Temple and Schur bounds for Ni₅ as a 5-site fragment of the square lattice

All 5 sites are Ni²⁺ (s = 1). H = Σ J Sᵢ·Sⱼ over 5 bonds (model values, cm⁻¹):
J = 10 on 1–2, 1–4, 2–5, 4–5
J = 4 on 2–3
Bound E(S), the lowest energy of total spin S, and find the ground state's spin.

Bounds are rounded outwards (lower ones down, upper ones up), and the squared elements w and the terms of Schur's sum are rounded up. Errors and differences come from the printed numbers.

With S(…) summing spins, H is H₀ = 10 S(1,5)·S(2,4) plus V = 4 S₂·S₃. If S(1,5), S(2,4) and S(1,2,4,5) have spins a, b and c, H₀ has Kambe's levels ε = −5 a(a+1) − 5 b(b+1) + 5 c(c+1). Also 4 S₂·S₃ ≥ −4×1×(1 + 1) = −8.

By Weyl, a sector's nth level is at least its nth ε − 8; ρ is this bound for n = 2. Its first Kambe state has ⟨H⟩ = η ≥ E, where each bond of V adds J × projection factors × the dot product of the groups it joins. V's squared elements w to other states follow from 6j symbols, and only nonzero ones are listed. Temple gives E ≥ η − Σw/(ρ − η) if η < ρ. The Schur complement gives E ≥ L if L < ρ and Σ w/(ε − 8 − L) ≤ η − L.

S = 1, 15 multiplets: (a, b, c) = (2, 2, 0) at ε = −60, (2, 2, 1) at −50, (1, 2, 1) at −30, (2, 1, 1) at −30, …
  η = −60 + 0 = −60, and ρ = −58.
  To (2, 2, 1) at −50: w = 4²×1 = 16
  To (2, 1, 1) at −30: w = 4²×1/3 < 5.334
  Temple: E ≥ −60 − 21.334/2 ≥ −70.67, worse than Weyl's −68.
  Schur: L = −63.26 works, as 16/5.26 + 5.334/25.26 ≤ 3.042 + 0.212 = 3.254 ≤ 3.26.

S = 0, 6 multiplets: (a, b, c) = (2, 2, 1) at ε = −50, (1, 2, 1) at −30, (2, 1, 1) at −30, (1, 1, 1) at −10, …
  η = −50 + 4×(1/4)×(−2) = −52, and ρ = −38.
  To (2, 1, 1) at −30: w = 4²×3/4 = 12
  Temple: E ≥ −52 − 12/14 ≥ −52.86.
  Schur: L = −52.82 works, as 12/14.82 ≤ 0.81 ≤ 0.82.

S = 2, 15 multiplets: (a, b, c) = (2, 2, 1) at ε = −50, (1, 2, 1) at −30, (2, 1, 1) at −30, (2, 2, 2) at −30, …
  η = −50 + 4×(1/4) = −49, and ρ = −38.
  To (2, 1, 1) at −30: w = 4²×3/16 = 3
  To (2, 2, 2) at −30: w = 4²×63/80 = 12.6
  To (2, 1, 2) at −10: w = 4²×9/80 = 1.8
  Temple: E ≥ −49 − 17.4/11 ≥ −50.59.
  Schur: L = −50.33 works, as 3/12.33 + 12.6/12.33 + 1.8/32.33 ≤ 0.244 + 1.022 + 0.056 = 1.322 ≤ 1.33.

Diagonalization certifies −61.78778 ≤ E(1) ≤ −61.78777. Errors from that upper end, relative to η − E ≈ −60 + 61.78777 = 1.78777, with Schur and Ritz keeping the lowest Kambe states exactly:
  Weyl: ≥ −68 (347%)
  Temple: ≥ −70.67 (497%)
  1 state: ≥ −63.26 (82%), ≤ −60 (100%)
  2 states: ≥ −61.887 (5.6%), ≤ −61.52 (15%)
  5 states: ≥ −61.78864 (0.049%), ≤ −61.7800 (0.43%)
  9 states: ≥ −61.78792 (<0.01%), ≤ −61.78683 (0.053%)

For other spins Weyl gives E(3) ≥ −38 from (2, 2, 2), E(4) ≥ −8 from (2, 2, 3), E(5) ≥ 32 from (2, 2, 4). So S = 1 is lowest, by between −52.82 + 61.78777 = 8.96777 and −52 + 61.78778 = 9.78778 cm⁻¹.